Weighted clusters for the spin-1/2 XXZ model on a modulated body-centred cubic lattice, J = (−1, 0.5, 0.5, 0.2), Δ = 1.5

Spins 1/2 sit on an infinite body-centred cubic lattice with a periodic pattern of couplings. Its 3D cell has two sites (A1, A2), and A2(0,0,1) is A2 shifted by (0,0,1) cells. Each cell's eight bonds form four symmetry classes:
class 1, J₁ = −1: A1–A2, A1–A2(0,0,1) (making chains)
class 2, J₂ = 0.5: A1–A1(0,1,0), A2–A2(0,1,0) (making chains)
class 3, J₃ = 0.5: A1–A2(1,1,0), A1–A2(1,1,1) (making chains)
class 4, J₄ = 0.2: A1–A1(1,0,0), A2–A2(1,0,0) (making chains)
H = Σ J (SˣᵢSˣⱼ + SʸᵢSʸⱼ + Δ SᶻᵢSᶻⱼ) counts each bond once, with Δ = 1.5 and ħ = 1. Bound the ground-state energy per site, e.

Bounds are rounded outwards (lower ones down, upper ones up). Gaps and percentages come from the printed numbers.

Let t₁, t₂, t₃, t₄ be the means of ⟨SˣSˣ + SʸSʸ⟩ over each class and z₁, z₂, z₃, z₄ those of ⟨SᶻSᶻ⟩ over each class. Then e = −t₁ + 0.5 t₂ + 0.5 t₃ + 0.2 t₄ − 1.5 z₁ + 0.75 z₂ + 0.75 z₃ + 0.3 z₄. One bond splits by its total Sᶻ, with levels −0.125, 0.875, −0.375 in class 1; −0.4375, 0.0625, 0.1875 in classes 2 and 3; −0.175, 0.025, 0.075 in class 4. Term by term, e ≥ −0.375 − 2 × 0.4375 − 0.175 = −1.4250.

Any state bounds e from above. These repeat a unit along the given cell vectors, perhaps with commuting or disjoint gates on top, so that interval arithmetic can evaluate them on the infinite lattice.
optimized unit | repeated by | e ≤
four unentangled spins | (1,2,0) (1,0,0) (0,0,1) | −0.675 + 10⁻⁶
four spins with 16 commuting gates exp(−iθSᶻSᶻ), one a bond, in local axes | (1,2,0) (1,0,0) (0,0,1) | −0.7013
one 8-site cluster | (1,2,0) (1,0,1) (1,0,−1) | −0.6917
one 8-site cluster joined by two 4-site gates | (1,2,0) (1,0,1) (1,0,−1) | −0.7017

For Anderson's cluster bound, spread one cell's total couplings, −2 for t₁, 1 for t₂, 1 for t₃, 0.4 for t₄, −3 for z₁, 1.5 for z₂, 1.5 for z₃ and 0.6 for z₄, over the matching terms in a cluster, to make an operator W. Averaged over its symmetry copies, ⟨W⟩ = 2e in the ground state, so e ≥ λ/2 for its lowest eigenvalue λ. The weights can be tuned, and other terms added with weights that cancel over equivalent places, since neither changes that average. These are six of 50 clusters tried with tuned weights, each the best trade-off of bound and simplicity in its size range, except V, picked as a weaker contrast:
I, a square with two of its 22 neighbours: A1, A2, A2(1,0,0), A1(1,0,0), A1(0,−1,0), A2(1,1,0)
II, a square with four of its 22 neighbours: A1, A2, A2(1,0,0), A1(1,0,0), A1(0,−1,0), A2(1,1,0), A1(0,0,−1), A2(1,0,1)
III, A1 with six of its eight neighbours and three further sites: A1, A1(−1,0,0), A1(0,1,0), A2, A2(0,0,1), A2(1,1,0), A2(1,1,1), A1(−1,−1,0), A2(0,1,0), A2(0,1,1)
IV, A1 with seven of its eight neighbours and three further sites: A1, A1(−1,0,0), A1(0,−1,0), A2, A2(0,0,1), A1(−1,−1,0), A1(0,1,0), A2(1,1,0), A2(1,1,1), A2(0,1,0), A2(0,1,1)
V, a square with eight of its 22 neighbours: A1, A2, A2(1,0,0), A1(1,0,0), A1(0,−1,0), A2(1,1,0), A1(0,0,−1), A2(1,0,1), A2(0,−1,0), A1(1,1,0), A1(0,−1,−1), A2(1,1,1)
VI, A1 with its eight neighbours and five further sites: A1, A1(−1,0,0), A1(0,−1,0), A1(0,1,0), A2(1,1,0), A2(1,1,1), A1(1,0,0), A1(1,1,0), A2, A2(0,0,1), A1(−1,−1,0), A2(0,1,0), A2(0,1,1), A1(−1,1,0)

The table has certified lower bounds on e, with the number of free weights in brackets. The gap is from a row's best bound to the best trial state's energy, relative to that energy's magnitude, 0.7017.
cluster | sites | bonds by class | equal weights | tuned weights | added pair terms | added four-site terms | gap | seconds
I | 6 | 2+2+2+2 | −0.7783 | none free | none free | none free | 11% | 0.1
II | 8 | 4+2+4+2 | −0.7833 | −0.7565 (4) | −0.7534 (6) | −0.7506 (25) | 7.0% | 0.8
III | 10 | 4+4+6+3 | −0.7514 | −0.7378 (12) | −0.7360 (22) | not run | 4.9% | 1
IV | 11 | 4+5+6+4 | −0.7411 | −0.7207 (16) | −0.7148 (30) | not run | 1.9% | 3
V | 12 | 8+6+6+2 | −0.7479 | −0.7352 (14) | −0.7341 (30) | not run | 4.6% | 3
VI | 14 | 6+7+6+7 | −0.7446 | −0.7171 (28) | −0.7128 (64) | not run | 1.6% | 55
On VI, tuned weights close 64% of the gap from −0.7446 and added pair terms 10%. The 11 sites of IV beat the 12 of V by 0.0193.

Number the sites of II from 1 to 8. Each row's terms share its weight evenly.
for | terms | equal weight | mean in a ground state of that W | tuned weight
t₁ | 1–2, 3–4 | −1 | 0.019 | −1.97
t₁ | 2–7, 4–8 | −1 | 0.004 | −0.03
t₂ | 1–5, 3–6 | 1 | −0.292 | 1
t₃ | 1–6, 3–5 | 0.5 | −0.105 | 0.65
t₃ | 5–8, 6–7 | 0.5 | −0.114 | 0.35
t₄ | 1–4, 2–3 | 0.4 | 0.010 | 0.4
z₁ | 1–2, 3–4 | −1.5 | 0.191 | −3.21
z₁ | 2–7, 4–8 | −1.5 | 0.241 | 0.21
z₂ | 1–5, 3–6 | 1.5 | −0.231 | 1.5
z₃ | 1–6, 3–5 | 0.75 | −0.165 | 1.27
z₃ | 5–8, 6–7 | 0.75 | −0.190 | 0.23
z₄ | 1–4, 2–3 | 0.6 | 0.191 | 0.6
Equal weights let z₁ be 0.191 on 1–2 but 0.241 on the equivalent 2–7. Tuning gives these two terms the weights −1.6 and 0.11, and both means become 0.216 in a mixture of the tuned W's lowest states. For total Sᶻ = 0, 1, 2, 3, 4, W's lowest levels are −1.5102, −1.5113, −1.5131, −0.8150, 0.1500. With these rounded weights, interval Cholesky factorization proves W ≥ −1.5131, so e ≥ −0.7566. The table's −0.7565 comes from a separate certificate, with the weights tuned to seven decimals.

That optimum still tells apart operators that the lattice makes equivalent. Added terms equalize the set below, the best of up to four tried, using one of the two further free weights.
added terms | mean beforehand | weight
SˣSˣ + SʸSʸ on 1–3 | 0.044 | 0.638
SˣSˣ + SʸSʸ on 1–8, 3–7 | 0.028 | −0.638
The twelve earlier weights are now −1.717, −0.283, 1, 0.814, 0.186, 0.4, −2.991, −0.009, 1.5, 1.214, 0.286, 0.6. With this rounding, W ≥ −1.5072, so e ≥ −0.7536, a gain of 0.003. The table's −0.7534 comes from a separate certificate, with all six free weights tuned to seven decimals.

The best lower bound is the table's entry for VI with added pair terms, whose certificate isn't printed. So −0.7128 ≤ e ≤ −0.7017, which is 0.0267 to 0.0378 below the unentangled state's −0.675. Diagonalizing 12 sites with periods (2,0,−1) (1,2,0) (1,0,1) gives an uncertified −0.7157, which the lower bound rules out for the infinite lattice.
uncertified mean | optimum of cluster VI | best trial state | difference × coefficient in e
t₁ | 0.0180 | 0.0000 | 0.0180
t₂ | −0.0795 | −0.0534 | 0.0131
t₃ | −0.0790 | −0.0534 | 0.0128
t₄ | 0.0027 | 0.0000 | −0.0005
z₁ | 0.2248 | 0.2386 | −0.0207
z₂ | −0.2307 | −0.2414 | −0.0080
z₃ | −0.2306 | −0.2414 | −0.0081
z₄ | 0.2239 | 0.2386 | 0.0044
The last column adds up to 0.0110, which differs from cluster VI's gap of 0.0111 owing to rounding.

Retuning cluster IV, without added terms, at other values of Δ gives these bounds, beside some of its uncertified means:
Δ | e ≥ | z₁ | z₂ | z₃ | z₄
0 | −0.5240 | −0.07 | −0.03 | −0.03 | 0.01
0.5 | −0.5173 | −0.03 | −0.05 | −0.05 | 0.003
1 | −0.5512 | 0.08 | −0.11 | −0.12 | 0.03
2 | −0.9306 | 0.24 | −0.24 | −0.24 | 0.24
2.5 | −1.1483 | 0.24 | −0.24 | −0.24 | 0.24
3.5 | −1.5910 | 0.25 | −0.25 | −0.25 | 0.25
Used as a trial state at another Δ, the original ground state has energy e + (−z₁ + 0.5 z₂ + 0.5 z₃ + 0.2 z₄)(Δ − 1.5), which can't be below that row's bound. Since e ≤ −0.7017, Δ = 3.5 gives −z₁ + 0.5 z₂ + 0.5 z₃ + 0.2 z₄ ≥ (−1.5910 + 0.7017)/2 ≥ −0.445 and Δ = 1 gives −z₁ + 0.5 z₂ + 0.5 z₃ + 0.2 z₄ ≤ (−0.5512 + 0.7017)/(−0.5) ≤ −0.301.